Ground-state phase diagram of the Ising model on the bcc lattice

The infinite bcc lattice consists of the integer points (x, y, z) with all three coordinates even or all odd, with metric R² = x² + y² + z². Each site has a spin σ = ±1, and H = Σ J σᵢσⱼ, counting each pair once, with couplings labelled by symmetry class.

class | R² | example | pairs per site
1 | 3 | (0,0,0) to (1,1,1) | 4
3 | 8 | (0,0,0) to (2,2,0) | 6
5 | 12 | (0,0,0) to (2,2,2) | 4

Bound the ground-state energy per site, E₀, for all real J₁, J₃ and J₅.

With spatial averages C = ⟨σᵢσⱼ⟩, the energy per site is E = 4J₁C₁ + 6J₃C₃ + 4J₅C₅. An inequality that holds in every state of a small cluster can be averaged over all the cluster's symmetry images. That makes it a linear constraint on these moments in any configuration, periodic or not. Below, a, b, c, … are the values on a cluster's sites, in order, and brackets give the classes of their pairs.

On the straight row a (0,0,0), b (1,1,1), c (2,2,2) [ab, bc in class 1; ac in 5], ⟨(a−b+c)²⟩ = 3 − 4C₁ + 2C₅ ≥ 1, as the sum is odd, so L₁ = 1 − 2C₁ + C₅ ≥ 0.
On the sites of L₁, (a+b+c)² ≥ 1 gives L₂ = 1 + 2C₁ + C₅ ≥ 0.
On the centred tetrahedron a (0,0,0), b (2,2,0), c (1,1,1), d (2,0,2), e (0,2,2) [ac, bc, cd, ce in 1; ab, ad, ae, bd, be, de in 3], ⟨(a+b−c+d+e)²⟩ = 5 − 8C₁ + 12C₃ ≥ 1, so L₃ = 1 − 2C₁ + 3C₃ ≥ 0.
On the sites of L₃, ⟨(a+b+c+d+e)²⟩ = 5 + 8C₁ + 12C₃ ≥ 1, so L₄ = 1 + 2C₁ + 3C₃ ≥ 0.
On a (1,1,−1), b (0,0,0), c (2,0,0), d (0,2,0), e (2,2,0), f (1,−1,1), g (−1,1,1), k (1,1,1), l (0,0,2), m (2,0,2), o (0,2,2), add these lines, whose means follow the arrows:
  −(ck + dk + kl) − 2(ab + ac + ad + ae + bf + bg + cf + dg + ek + fl + fm + gl + go + km + ko) − 3bk → −36C₁
  3(be + bm + bo + em + eo + mo) + 2(cd + cl + dl) + af + ag + fg → 27C₃
  −3(co + dm + el) → −9C₅
  2(ak + fk + gk) − (ce + cm + de + do + lm + lo) → 0, in a further class 2, with R² = 4
Over 2¹¹ states the least sum is −18, so L₅ = 2 − 4C₁ + 3C₃ − C₅ ≥ 0.
On the sites of L₅, add:
  3bk + 2(ab + ac + ad + ae + bf + bg + cf + dg + ek + fl + fm + gl + go + km + ko) + ck + dk + kl → 36C₁
  3(be + bm + bo + em + eo + mo) + 2(cd + cl + dl) + af + ag + fg → 27C₃
  −3(co + dm + el) → −9C₅
  2(ak + fk + gk) − (ce + cm + de + do + lm + lo) → 0, in class 2
Over 2¹¹ states the least sum is −18, so L₆ = 2 + 4C₁ + 3C₃ − C₅ ≥ 0.

These, with the obvious 1 − C₃ ≥ 0 and 1 − C₅ ≥ 0, enclose a polytope with 7 vertices. As E is linear, its least value at a vertex bounds E₀ from below.

vertex | k with Lₖ = 0 | C₁ | C₃ | C₅ | E
I | 1, 5 | 1 | 1 | 1 | 4J₁ + 6J₃ + 4J₅
II | 3, 4, 5, 6 | 0 | −1/3 | 1 | 4J₅ − 2J₃
III | 2, 6 | −1 | 1 | 1 | 6J₃ + 4J₅ − 4J₁
IV | 1, 3, 5 | 1/2 | 0 | 0 | 2J₁
V | 1, 2 | 0 | 1 | −1 | 6J₃ − 4J₅
VI | 1, 2, 3, 4 | 0 | −1/3 | −1 | −2J₃ − 4J₅
VII | 2, 4, 6 | −1/2 | 0 | 0 | −2J₁

Periodic structures realize these:
I: σ = +1 everywhere.
II: σ = −1 only where x − z ≡ 0 mod 4 (2-site cell).
III: σ = −1 only where x ≡ 0 mod 2 (2-site cell, B2 order).
IV: σ = −1 only where x − z ≡ 0, 2 mod 8 (4-site cell).
V: σ = −1 only where x + y + z ≡ 0, 1 mod 4 (4-site cell, B32 order).
VI: σ = −1 only where z ≡ 0, 1 mod 4 (4-site cell, B11 order).
VII: σ = −1 only where 3x − z ≡ 0, 2 mod 8 (4-site cell).

As all 7 are realized, the bound is always exact. A realized vertex is a ground state wherever no adjacent vertex (in brackets) is lower:
I: J₁ + 2J₃ ≤ 0 (II), J₁ ≤ 0 (III), J₁ + 3J₃ + 2J₅ ≤ 0 (IV), J₁ + 2J₅ ≤ 0 (V).
II: J₁ + 2J₃ ≥ 0 (I), 2J₃ ≥ J₁ (III), J₁ + J₃ ≥ 2J₅ (IV), J₅ ≤ 0 (VI), J₃ ≥ J₁ + 2J₅ (VII).
III: J₁ ≥ 0 (I), J₁ ≥ 2J₃ (II), J₁ ≥ 2J₅ (V), J₁ ≥ 3J₃ + 2J₅ (VII).
IV: J₁ + 3J₃ + 2J₅ ≥ 0 (I), 2J₅ ≥ J₁ + J₃ (II), J₁ + J₃ + 2J₅ ≤ 0 (VI).
V: J₁ + 2J₅ ≥ 0 (I), 2J₅ ≥ J₁ (III), J₃ ≤ 0 (VI).
VI: J₅ ≥ 0 (II), J₁ + J₃ + 2J₅ ≥ 0 (IV), J₃ ≥ 0 (V), J₃ + 2J₅ ≥ J₁ (VII).
VII: J₁ + 2J₅ ≥ J₃ (II), 3J₃ + 2J₅ ≥ J₁ (III), J₁ ≥ J₃ + 2J₅ (VI).

The last table starts from the box in which each moment has its own range, and admits the Lₖ by cluster size. It counts the region's vertices and those that a structure realizes. The searches whose results were kept took 2 s.

inequalities | vertices | realized | relative volume
none | 8 | 2 | 4.00
up to 3 sites | 6 | 3 | 2.00
up to 5 sites | 7 | 5 | 1.11
up to 11 sites | 7 | 7 | 1.00